Delsarte–Yudin bounds for 8 particles on the sphere S² with the flat-topped repulsion exp(−(r/1.2)⁴)

N = 8 classical particles lie on the unit sphere in ℝ³, and r is the chord between two. The energy E sums exp(−(r/1.2)⁴) over all 28 pairs, and E₀ is its minimum. Particles may coincide.

Bounds are rounded outwards (lower ones down, upper ones up). Gaps and the slack on the trial come from the printed bounds.

Write exp(−(r/1.2)⁴) as f(t), with t = x·y = 1 − r²/2. The zonal polynomials of S² are P₁ = t, P₂ = (3t² − 1)/2, P₃ = (5t³ − 3t)/2, P₄ = (35t⁴ − 30t² + 3)/8, P₅ = (63t⁵ − 70t³ + 15t)/8, … By the addition theorem, each structure factor S_k = 1 + (1/4) Σ_pairs P_k(t) is a sum of squares. For h = Σ c_k P_k,
E = 32 c₀ − 4 h(1) + Σ_pairs (f − h) + 4 Σ_(k≥1) c_k S_k,
so E₀ ≥ 32 c₀ − 4 h(1) if h ≤ f and c₁, c₂, … ≥ 0. Numerically f = 0.319 + 0.568 P₁ + 0.271 P₂ − 0.0438 P₃ − 0.0971 P₄ − 0.0309 P₅ + 0.00637 P₆ + … The negative P₃ term rules out h = f.

Linear programs find h, and interval arithmetic proves h ≤ f. The dual optimum (uncertified) gives a particle w partners at each contact point t, and its first negative S_k shows the least degree worth trying next.
degree | t (w) with w ≥ 0.01 | f(t) | lower bound | next S_k ≤ −0.002 (k ≤ 30) | seconds
1 | −0.143 (7) | 0.08 | 2.25 | S₂ = −2.3 | 0.03
2 | −1 (1.1), −0.075 (5.4), 1 (0.52) | 0.0004, 0.108, 1 | 4.388 | S₅ = −0.33 | 0.01
5 | −0.984 (1.2), −0.057 (5.3), 1 (0.49) | 0.001, 0.116, 1 | 4.407 | – | 0.03

The best of 300 descents puts the particles on 4 sites, to within r = 0.02: 4 sites holding 2. Pairs of sites lie at t = −1/3 (×6). Its S_k start 0, 0, 4.4, 2.1, 0, 3.2. Its verified energy gives 4.407 ≤ E₀ ≤ 4.778. Random positions average 8.932, so the correlation energy (the amount that the upper bound saves) is 4.154. Relative to the correlation energy, the gap is 61% at degree 1, 9.4% at 2 and 8.9% at 5.

A short certificate is exactly
h = 0.2619 + 0.5 P₁ + 0.238 P₂,
with h ≤ f proved on 10 subintervals. It has h(1) = 0.9999 against f(1) = 1, so E₀ ≥ 4.381. Its slack on the trial is 0.397. From unrounded values, the S_k supply under 0.1% of that. The table shares out the rest, assigning the trial's pairs to the nearest local minimum of f − h.
t | P₁, P₂ | f | h | pairs | share of slack
−1 | −1, 1 | 0.0004 | −0.0001 | 0 | 0%
−0.075 | −0.075, −0.492 | 0.1076 | 0.1074 | 24 | 99.9%
1 | 1, 1 | 1.0000 | 0.9999 | 4 | 0.1%

The same h gives E₀ ≥ 0.13095N² − 0.49995N for every N.
N | lower | trial's sites × occupancy | upper
6 | 1.7145 | 6×1 | 1.7449
7 | 2.916 | 1×2 + 5×1 | 3.220
8 | 4.381 | 4×2 | 4.778
9 | 6.107 | 3×2 + 3×1 | 6.486
10 | 8.095 | 4×2 + 2×1 | 8.467

Must particles come close? If all pairs have r ≥ r₀, h ≤ f is only needed there, and degree 30 gives E ≥ 4.585 for r₀ = 0.4, E ≥ 4.668 for r₀ = 0.5 and E ≥ 4.777 for r₀ = 0.6. The upper bound isn't exceeded, so this decides nothing.